Delsarte–Yudin bounds for 52 particles on the sphere S¹² with the Riesz repulsion 1/√r

N = 52 classical particles lie on the unit sphere in ℝ¹³, and r is the chord between two. The energy E sums 1/√r over all 1326 pairs, and E₀ is its minimum.

Bounds are rounded outwards (lower ones down, upper ones up). Gaps come from the printed bounds.

With t = x·y = 1 − r²/2, a pair has f(t) = 1/(2 − 2t)^(1/4). The zonal polynomials of S¹² are P₁ = t, P₂ = (13t² − 1)/12, P₃ = (5t³ − t)/4, P₄ = (85t⁴ − 30t² + 1)/56, … By the addition theorem, each structure factor S_k = 1 + (1/26) Σ_pairs P_k(t) is a sum of squares. For h = Σ c_k P_k,
E = 1352 c₀ − 26 h(1) + Σ_pairs (f − h) + 26 Σ_(k≥1) c_k S_k,
so E₀ ≥ 1352 c₀ − 26 h(1) if h ≤ f and c₁, c₂, … ≥ 0.

Where should h touch f? The uniform moments are ⟨t^j⟩ = 0, 1/13, 0, 1/65, … If S₁ to S_m vanished, a particle's 51 partners would have Σ t^j = 52⟨t^j⟩ − 1 = −1, 3, −1, −1/5, … up to j = m. Rule m, the Gauss or Radau quadrature for these sums, puts w partners at each root t of a polynomial. As f's derivatives are nonnegative, its Hermite interpolant there is an h ≤ f. Each has c_k ≥ 0, and proves E₀ ≥ 26 Σ w f. The last column is the rule's own 1 + Σ w P_(m+1)(t), which no real configuration can make negative. All entries are calculated from the unrounded t and w.
m | polynomial | t (w) | f(t) | lower bound | S_(m+1)
1 | 51t + 1 | −0.020 (51) | 0.8368 | 1109.62 | −3.2
2 | (t + 1)(25t − 1) | −1 (2.92), 1/25 (48.08) | 0.7071, 0.8495 | 1115.64 | −2.4
3 | 19t² + 6t − 1 | −0.436 (12.84), 0.121 (38.16) | 0.7681, 0.8684 | 1117.976 | 1.0
At m = 4 the rule needs w = −4.0 at t = −1. Rule 3 has S₅ = 1.5, S₆ = 0.94, S₇ = 0.80, S₈ = 1.0, S₉ = 1.1, and nothing negative up to k = 16, so by duality those degrees add nothing.

For an explicit h of degree 3, round the nodes to −0.4, −0.4, 0.1, 0.1 (doubled where h is tangent). Calculated unrounded and shown to 6 decimals, f's divided differences are
order 0: 0.773055, 0.773055, 0.86334, 0.86334
order 1: 0.138046, 0.18057, 0.239817
order 2: 0.085048, 0.118494
order 3: 0.066891
h = 0.773055 + 0.138046(t + 0.4) + 0.085048(t + 0.4)² + 0.066891(t + 0.4)²(t − 0.1)
= 0.840811 + 0.211435t + 0.131872t² + 0.066891t³
= 0.850955 + 0.224814 P₁ + 0.121728 P₂ + 0.053513 P₃.
Here f − h = (t + 0.4)²(t − 0.1)² f⁽⁴⁾(ξ)/24 ≥ 0, h(1) = 1.25101 and E₀ ≥ 1117.96.

The best of 1000 numerical descents has, numerically, 4 kinds of site (16 + 16 + 16 + 4), with t from −0.675 to 0.233. Its verified energy gives 1117.976 ≤ E₀ ≤ 1118.080. Random positions average 1130.60, so the correlation energy (the amount that the upper bound saves) is 12.52. Relative to the correlation energy, the gap is 68% at degree 1, 19% at 2 and 0.83% at 3.

Of the remaining gap of 0.104, Σ (f − h) supplies 93.9% (all shares are uncertified, and from unrounded values). Here the trial's pairs are assigned to the relaxed optimum's nearest shell in t:
r | partners, relaxed | partners, trial | share of gap
1.326 | 38.2 | 37.23 | 43.6%
1.695 | 12.8 | 13.77 | 50.3%
The S_k supply 6.1%. Forbidding P_k at degree 3 adds the last column to the relative gap. A 0 means zero within the solvers' tolerance.
k | c_k | relaxed S_k | trial S_k | share of gap | loss
1 | 0.225 | 0 | 4.1×10⁻¹⁰ | under 0.1% | 858%
2 | 0.123 | 0 | 0.0016 | 4.8% | 67%
3 | 0.0531 | 0 | 0.00096 | 1.3% | 19%

No slack term can exceed the gap, so a ground state has every r ≥ 0.67 (by interval bounds on the last f − h; the trial's least is 1.239) and S₁ ≤ 0.104/(26c₁) ≤ 0.018, or |Σx| ≤ 0.97.